Temple and Schur bounds for Cr₂Ni₂ as a butterfly

Sites 1, 2 are Cr³⁺ (s = 3/2); sites 3, 4 are Ni²⁺ (s = 1). H = Σ J Sᵢ·Sⱼ over 5 bonds (model values, cm⁻¹):
J = 14 on 2–4
J = 12 on 1–4, 2–3
J = 8 on 1–3
J = 4 on 1–2
Bound E(S), the lowest energy of total spin S, and find the ground state's spin.

Bounds are rounded outwards (lower ones down, upper ones up), and the terms of Schur's sum are rounded up. Errors and differences come from the printed numbers.

With S(…) summing spins, H is H₀ = 4 S₁·S₂ + 12 S(1,2)·S(3,4) plus V = −4 S₁·S₃ + 2 S₂·S₄. If S(1,2) and S(3,4) have spins a and b, H₀ has Kambe's levels ε = −4 a(a+1) − 6 b(b+1) + 6 S(S+1) − 15. Piece by piece,
  −4 S₁·S₃ ≥ −4×(3/2)×1 = −6
  2 S₂·S₄ ≥ −2×1×(3/2 + 1) = −5
So V ≥ −6 − 5 = −11.

By Weyl, a sector's nth level is at least its nth ε − 11; ρ is this bound for n = 2. Its first Kambe state has ⟨H⟩ = η ≥ E, where each bond of V adds J × projection factors × the dot product of the groups it joins. V's squared elements w to other states follow from 6j symbols, and only nonzero ones are listed. Temple gives E ≥ η − Σw/(ρ − η) if η < ρ. The Schur complement gives E ≥ L if L < ρ and Σ w/(ε − 11 − L) ≤ η − L.

S = 1, 7 multiplets: (a, b) = (3, 2) at ε = −87, (2, 2) at −63, (1, 2) at −47, (2, 1) at −39, …
  η = −87 − 4×(1/2)×(1/2)×(−8) + 2×(1/2)×(1/2)×(−8) = −83, and ρ = −74.
  To (2, 2) at −63: w = (−4 − 2)²×7/40 = 6.3
  To (2, 1) at −39: w = (−4 + 2)²×21/40 = 2.1
  Temple: E ≥ −83 − 8.4/9 ≥ −83.934.
  Schur: L = −83.712 works, as 6.3/9.712 + 2.1/33.712 ≤ 0.6487 + 0.0623 = 0.711 ≤ 0.712.

S = 0, 3 multiplets: (a, b) = (2, 2) at ε = −75, (1, 1) at −35, (0, 0) at −15.
  η = −75 − 4×(1/2)×(1/2)×(−6) + 2×(1/2)×(1/2)×(−6) = −72, and ρ = −46.
  To (1, 1) at −35: w = (−4 + 2)²×1 = 4
  Temple: E ≥ −72 − 4/26 ≥ −72.154.
  Schur: L = −72.153 works, as 4/26.153 ≤ 0.153 ≤ 0.153.

S = 2, 8 multiplets: (a, b) = (3, 2) at ε = −63, (2, 2) at −39, (3, 1) at −39, (1, 2) at −23, …
  η = −63 − 4×(1/2)×(1/2)×(−6) + 2×(1/2)×(1/2)×(−6) = −60, and ρ = −50.
  To (2, 2) at −39: w = (−4 − 2)²×9/20 = 16.2
  To (3, 1) at −39: w = (−4 − 2)²×1/2 = 18
  To (2, 1) at −15: w = (−4 + 2)²×7/20 = 1.4
  Temple: E ≥ −60 − 35.6/10 ≥ −63.560.
  Schur: L = −62.726 works, as 16.2/12.726 + 18/12.726 + 1.4/36.726 ≤ 1.273 + 1.4145 + 0.0382 = 2.7257 ≤ 2.726.

Diagonalization certifies −83.34932 ≤ E(1) ≤ −83.34931. Errors from that upper end, relative to η − E ≈ −83 + 83.34931 = 0.34931, with Schur and Ritz keeping the lowest Kambe states exactly:
  Weyl: ≥ −98 (4194%)
  Temple: ≥ −83.934 (167%)
  1 state: ≥ −83.712 (104%), ≤ −83 (100%)
  2 states: ≥ −83.376 (7.6%), ≤ −83.276 (21%)
  3 states: ≥ −83.373 (6.8%), ≤ −83.281 (20%)
  5 states: ≥ −83.34936 (0.014%), ≤ −83.34912 (0.054%)
Second-order perturbation theory, −83 − 6.3/24 − 2.1/48 ≈ −83.306, is too high by 12% of η − E.

For other spins Weyl gives E(3) ≥ −38 from (3, 2), E(4) ≥ 10 from (3, 2), E(5) ≥ 70 from (3, 2). So S = 1 is lowest, by between −72.153 + 83.34931 = 11.19631 and −72 + 83.34932 = 11.34932 cm⁻¹.